14 particles with the Coulomb repulsion 1/r in a periodic 3D cell

14 identical classical particles lie in a periodic cell of volume 14, which is the primitive cell of an fcc lattice. They and their images interact by v(r) = 1/r, in a uniform neutralizing background. Enclose e₀, the least value of the energy per particle e.

Bounds, including those on the frustration, are rounded outwards (lower ones down, upper ones up). Gaps come from the printed bounds.

The edges are 2.705, 2.705, 2.705, and the wave exp(2πik·x) with indices (n₁ n₂ n₃) has k² = q/14.637, where q = 3n₁² + 3n₂² + 3n₃² − 2n₁n₂ − 2n₁n₃ − 2n₂n₃. Take Ewald's split v = s + w with s = erfc(√π r)/r, and let a hat denote the Fourier transform. Then e = b + ½ Σ s(r) + ½ Σ m ŵ(k). The first sum is over a particle's partners and images, averaged over particles, and the second over k ≠ 0, with m = |Σ exp(2πik·x)|²/196. The constant is b = [−ŝ(0) − w(0)]/2 = −1.5. Both sums are nonnegative, and a particle's own images give 2.64×10⁻¹¹, so e₀ ≥ −1.5000.

A Bravais lattice fits if its reciprocal basis has integer indices with determinant ±14. The best found are:
basis | q | first three r (partners) | ½ Σ s | ½ Σ m ŵ | e, at most
(2 2 2) (1 −1 −2) (2 −1 1) | 12, 20, 20 | 1.023 (6), 1.252 (6), 1.617 (6) | 0.0346 | 0.0426 | −1.4228
(2 0 0) (1 1 3) (1 2 −1) | 12, 19, 20 | 1.023 (6), 1.143 (2), 1.353 (4) | 0.03532 | 0.04339 | −1.4212
(1 0 2) (2 −1 0) (2 3 2) | 11, 19, 19 | 0.927 (2), 0.966 (2), 1.159 (2) | 0.0439 | 0.0534 | −1.4027
(1 0 2) (2 2 0) (0 3 1) | 11, 16, 24 | 0.864 (2), 1.076 (2), 1.11 (2) | 0.04942 | 0.05653 | −1.3940
The best of 304 numerical descents is lower by 0.0073. A particle's nearest partners average 1.14 at 1.02, 1.14 at 1.04, 2.29 at 1.07, 1.14 at 1.09, 1.14 at 1.11 and 1.71 at 1.16–1.17, and its verified energy gives e₀ ≤ −1.4301.

Following Delsarte and Yudin, move a function g(x) = Σ g_k cos(2πk·x)/14 from the first sum to the second. Both stay nonnegative if g lies below s summed over images and g_k ≥ −ŵ(k), and the bound rises by [g₀ − g(0)]/2. Linear programs find g, and Taylor bounds on boxes prove the inequality. Gaps are relative to the 0.0699 between b and the upper bound. Unused waves have g_k = 0, so their ½ Σ m ŵ is dropped, which is listed for the best trial on the same scale. The relaxed (dual) optimum can give an unused wave an impossible m ≤ −0.002, and the first with k² < 5.5 is named.
q up to | waves | lower bound | gap | dropped | violated | seconds
4 | 14 | −1.4831 | 76% | 53% | m(2 1 1) = −0.20 | 0.1
8 | 26 | −1.4757 | 65% | 44% | m(2 2 2) = −0.12 | 0.1
16 | 64 | −1.4685 | 55% | 31% | m(3 3 2) = −0.13 | 0.2
35 | 228 | −1.4441 | 20% | 0.17% | m(4 3 3) = −0.048 | 0.4
52 | 410 | −1.4433 | 19% | under 0.1% | m(5 5 4) = −0.028 | 0.6
68 | 608 | −1.4432 | 19% | under 0.1% | m(5 5 5) = −0.029 | 1.4
So −1.4432 ≤ e₀ ≤ −1.4301.

Some waves of the best certificate, with m averaged over those related by symmetry (uncertified; 0 means zero within the solvers' tolerance):
indices | number | q | k | ŵ | ŵ + g_k | m, relaxed | m, trial
(1 1 1) | 8 | 3 | 0.453 | 0.816 | 0.741 | 0 | 0.00070
(1 1 0) | 6 | 4 | 0.523 | 0.494 | 0.420 | 0 | 5×10⁻⁵
(2 1 1) | 12 | 8 | 0.739 | 0.105 | 0.0482 | 0 | 0.0098
(2 2 1) | 24 | 11 | 0.867 | 0.0400 | 0.00019 | 0 | 0.015
(2 2 2) | 8 | 12 | 0.905 | 0.0296 | 0 | 0.029 | 0.0068
(2 2 0) | 6 | 16 | 1.046 | 0.00939 | 0 | 0.22 | 0.040
(3 2 2) | 24 | 19 | 1.139 | 0.00415 | 0 | 0.27 | 0.31
(3 2 1) | 24 | 20 | 1.169 | 0.00318 | 0 | 0.19 | 0.16
(3 3 2) | 24 | 24 | 1.280 | 0.00112 | 0 | 0.0035 | 0.0014
Over all waves, and from unrounded values, the trial's ½ Σ (ŵ + g_k) m is 53% of the gap, with 22% from (2 1 1), and its pairs' s − g is the rest.

The infinite bcc crystal has e = −1.4442. This cell provably frustrates it, by between 0.0010 and 0.015 per particle.